Pairing of 10 active protons in orbits of a spherical Nilsson potential: quasi-spin bounds

Above a frozen core, the model keeps four levels (0g9/2, 0g7/2, 1d5/2, 0h11/2) at ε = 0, 4.3, 4.9, 6.3 MeV, with room for Ω = 5, 4, 3, 6 time-reversed pairs. All 10 protons are paired (seniority 0). With p_j pairs in level j, and S₊ = Σ S_j₊ creating a pair in any state,
H = 8.6 p₂ + 9.8 p₃ + 12.6 p₄ − G S₊S₋, G = 0.2 MeV.
Bound the lowest energy E in this sector.

Bounds are rounded outwards (lower ones down, upper ones up), and the terms that go into them to the safe side. Gaps come from the printed numbers, unless stated otherwise.

The levels are quasi-spins 5/2, 2, 3/2, 3, with S_j₊S_j₋ = p_j(Ω_j − p_j + 1). The Fermi sea p = (5, 0, 0, 0) gives E ≤ 0 − 0.2·(5·1) = −1. The total quasi-spin is ≤ 9, so its Casimir gives S₊S₋ ≤ 5·14 = 70 and E ≥ 0 − 0.2·70 = −14. The state φ that attains 70 fills each level to 5/18, and has energy (5/18)·139.4 − 14 ≤ 24.723.

Schur complement. The state φ draws 5 of 18 places without replacement, so its energy variance is (5·13/17)·[1536.52/18 − (139.4/18)²] ≤ 97.0634. Orthogonal to φ the quasi-spin is ≤ 8, so S₊S₋ ≤ 4·13 and H ≥ 0 − 0.2·52 = −10.4. With φ's energy rounded down, the lower root of (24.7222 − E)(−10.4 − E) = 97.0634 gives E ≥ −12.975.

Two-level pieces. Write H as a sum of three pieces, each with one step of the spectrum and a share of G, so that E is at least the sum of their minima. With q pairs above level k, a piece is tridiagonal in q, for two quasi-spins that Perron–Frobenius makes maximal.
k | piece | quasi-spins | q | lowest ≥
1 | 8.6 q − 0.19996 S₊S₋ | 5/2, 13/2 | 0 to 5 | −1.4970
2 | 1.2 q − 0.00002 S₊S₋ | 9/2, 9/2 | 0 to 5 | −0.0006
3 | 2.8 q − 0.00002 S₊S₋ | 6, 3 | 0 to 5 | −0.0009
Piece 1 has diagonal (−0.9998, 4.40084, 10.60132, 17.60164, 25.4018, 34.0018) and off-diagonal −0.19996·(√65, √192, √297, √320, 15). Shifted by 1.4970, its pivots are 0.497, 0.671, 0.651, 0.865, 12.1, 35 > 0.
Piece 2 has diagonal (−0.0005, 1.19934, 2.39926, 3.59926, 4.79934, 5.9995) and off-diagonal −0.00002·(15, √384, 21, √384, 15). Shifted by 0.0006, its pivots are 0.000100, 1.20, 2.40, 3.60, 4.80, 6.0 > 0.
Piece 3 has diagonal (−0.0008, 2.79916, 5.5992, 8.39932, 11.19952, 13.9998) and off-diagonal −0.00002·(√240, √360, √360, √264, √120). Shifted by 0.0009, its pivots are 0.000100, 2.80, 5.60, 8.40, 11.2, 14 > 0.
Summing all three, E ≥ −1.499.

Pair vibrations (RPA). Close the lowest level, with five pairs and energy 0. Let b = S_j₋/√Ω_j above and S_j₊/√Ω_j below. Then b†b is at most the number of excitations and [b, b†] ≤ 1, so Bogoliubov's sum of squares for true bosons, if stable, still bounds H from below. The modes solve
5/z + 4/(8.6 − z) + 3/(9.8 − z) + 6/(12.6 − z) = 1/0.2.
At z = 1.4084 the left side is at most 3.55013 + 0.55621 + 0.35751 + 0.53612 < 1/0.2, so this chemical potential is stable, and the root below that is ≤ 1.4084. Its shift from the closed level gives the zero-point energy, so E ≥ 0 − (1.4084 − 0) ≥ −1.4084.

Cauchy–Schwarz. With weights w = 0.72838, 0.102877, 0.066843, 0.1019 of sum 1, S₊S₋ ≤ Σ S_j₊S_j₋/w_j, so H ≥ Σ f_j(p_j) with convex f_j:
f₁ = −(0.2/0.72838) p(6 − p), increments −1.3729, −0.8237, −0.2746, 0.2746, 0.8237
f₂ = 8.6 p − (0.2/0.102877) p(5 − p), increments 0.8237, 4.7119, 8.6000, 12.4881
f₃ = 9.8 p − (0.2/0.066843) p(4 − p), increments 0.8237, 6.8079, 12.7921
f₄ = 12.6 p − (0.2/0.1019) p(7 − p), increments 0.8237, 4.7492, 8.6746, 12.6000, 16.5254, 20.4508
The 5 smallest increments end at 0.8237 (next: 0.8237) and give p = (4, 1, 0, 0), so E ≥ −2.19666 + 0.82372 + 0 + 0 ≥ −1.37294.

The projected BCS state (S₁₊ + 0.035 S₂₊ + 0.03 S₃₊ + 0.023 S₄₊)⁵|0⟩/5! has a squared norm of about 1.05, the t⁵ coefficient of (1 + t)⁵ (1 + 0.001225 t)⁴ (1 + 0.0009 t)³ (1 + 0.000529 t)⁶. It has ⟨p⟩ ≈ 4.95, 0.0237, 0.0131, 0.0154 and, from unrounded values, Σ 2ε_j⟨p_j⟩ ≤ 0.525174 and ⟨S₊S₋⟩ ≥ 9.438304, so E ≤ 0.525174 − 0.2·9.438304 ≤ −1.36248. Barta's least and greatest local energies Hψ/ψ for a converged ψ > 0 (51 components, 10 ms) give −1.36819 ≤ E ≤ −1.36818, with ⟨p⟩ ≈ 4.95, 0.0245, 0.0139, 0.0163. That upper bound is a gain of 0.36818 MeV on the sea, of which this projected state misses 1.5%.

The column G = 0.2 gives the gap from each lower bound above to −1.36818, as a share of that gain. The other two use their own gains, and retuned, unrounded bounds.
method | G = 0.05 | G = 0.2 | G = 0.8 | time
Casimir | 19118% | 3431% | 152% | <1 ms
Schur | 28062% | 3152% | 99% | <1 ms
two-level pieces | 25% | 36% | 8.8% | 30 ms
bosons | 1.2% | 11% | 67% | 40 ms
Cauchy–Schwarz | 0.028% | 1.3% | 45% | 40 ms